Bounds on the magnetization curve of the spin-3/2 Heisenberg antiferromagnet on the J₁–J₂ face-centred cubic lattice, J = (1, 1)

Spins 3/2 sit on the infinite J₁–J₂ face-centred cubic lattice. Its 3D cell has one site (A), and A(1,0,0) is A shifted by (1,0,0) cells. Each cell's nine bonds form two symmetry classes:
class 1, J₁ = 1: A–A(1,0,0), A–A(0,1,0), A–A(0,0,1), A–A(1,−1,0), A–A(1,0,1), A–A(0,1,1) (first neighbours, making a connected net)
class 2, J₂ = 1: A–A(1,1,1), A–A(1,−1,1), A–A(1,−1,−1) (second neighbours, making separate nets)
H = Σ J Sᵢ·Sⱼ − h Σ Sᶻᵢ counts each bond once, with ħ = 1. Bound the ground-state energy per site e at every h ≥ 0, and the field h* at which all spins become polarized.

Decimal bounds and ranges are rounded outwards (lower ends down, upper ends up). Gaps come from the rounded bounds.

Let c₁, c₂ be the mean of ⟨S·S⟩ over each class, and m that of ⟨Sᶻ⟩. Then e = 6c₁ + 3c₂ − hm. A piece with total spin T has Tᶻ ≤ T, so any rising line under its levels, plotted against T, is an operator inequality in Tᶻ. Averaged over the piece's symmetry copies, it holds for these means in any state. S₁, S₂, … are a piece's spins as listed, and a sum of spins shares its letter with its quantum number.

The bond A–A(1,0,0) has levels −15/4, −11/4, −3/4, 9/4 at T = 0, 1, 2, 3, so c₁ ≥ max[−15/4, 2m − 15/4, 4m − 19/4, 6m − 27/4].
The bond A–A(1,1,1) likewise gives c₂ ≥ max[−15/4, 2m − 15/4, 4m − 19/4, 6m − 27/4].
(a) On the 6-site simplex {A, A(1,0,0), A(0,0,−1), A(1,−1,0), A(0,−1,−1), A(1,−1,−1)}, T = S₁+…+S₆ gives (the sum of all pairs' products among S₁, S₂, S₃, S₄, S₅, S₆) = (1/2)T(T+1) − 45/4. Its lowest level for each T is −45/4, −41/4, −33/4, −21/4, −5/4, 15/4, 39/4, 67/4, 99/4, 135/4 at T = 0, 1, 2, 3, 4, 5, 6, 7, 8, 9, and Tᶻ averages to 6m. So
  12c₁ + 3c₂ ≥ max[−45/4, 6m − 45/4, 12m − 49/4, 18m − 57/4, 24m − 69/4, 30m − 85/4, 36m − 105/4, 42m − 129/4, 48m − 157/4, 54m − 189/4].

Minimizing e under these, with c₁ ≤ 9/4, c₂ ≤ 9/4 and |m| ≤ 3/2, gives a broken line:
h | optimal c₁, c₂ | optimal m | e ≥
0 to 6 | 0, −15/4 | 0 | −45/4
6 to 9 | 0, −41/12 | 1/6 | −41/4 − (1/6)h
9 to 12 | 1/12, −37/12 | 1/3 | −35/4 − (1/3)h
12 to 18 | 1/4, −11/4 | 1/2 | −27/4 − (1/2)h
18 to 21 | 5/12, −25/12 | 2/3 | −15/4 − (2/3)h
21 to 24 | 2/3, −17/12 | 5/6 | −1/4 − (5/6)h
24 to 30 | 1, −3/4 | 1 | 15/4 − h
30 to 33 | 4/3, 1/4 | 7/6 | 35/4 − (7/6)h
33 to 36 | 7/4, 5/4 | 4/3 | 57/4 − (4/3)h
above 36 | 9/4, 9/4 | 3/2 | 81/4 − (3/2)h
As e is concave in h, and its slope is at least −3/2, only the corners need proof, each by a positive combination of the inequalities. For example:
  h = 0: e = (3/2)c₂ + (3/2)(4c₁ + c₂) ≥ −45/8 − 45/8 = −45/4
  h = 21: e = (3/2)(c₂ − 4m) + (3/2)(4c₁ + c₂ − 10m) ≥ −57/8 − 85/8 = −71/4
  h = 36: e = (3/2)(c₂ − 6m) + (3/2)(4c₁ + c₂ − 18m) ≥ −81/8 − 189/8 = −135/4

Trial states give upper bounds. In the cone state the spins have an azimuth advancing by 0°, 0° and 180° per cell along the axes, and one polar angle θ. So e ≤ −(27/4) sin²θ + (81/4) cos²θ − (3/2)h cos θ, which is least at cos θ = (1/36)h, up to 1.
State 1 has all spins up: c₁ = 9/4, c₂ = 9/4 and m = 3/2, so e ≤ 81/4 − (3/2)h.

The pieces are added one at a time below. Gaps are relative to 6.750, the size of the trial energy at h = 0. The last column is what the inequalities allow once e is at most the trial energy, before that is rounded.
h | e ≥ from bonds | with (a) | e ≤ | gap | m over its saturated value
0 | −33.750 | −11.250 | −6.750 (cone) | 67% | ≤ 0.34
10 | −33.750 | −12.084 | −8.833 (cone) | 48% | ≤ 0.55
20 | −34.750 | −17.084 | −15.083 (cone) | 30% | 0.20 to 0.75
30 | −39.750 | −26.250 | −25.500 (cone) | 11% | 0.58 to 0.92

Above h = 36 the lower bound equals the polarized state's energy, so h* ≤ 36. The cone is lower than that state up to h = 36. So h* = 36 exactly.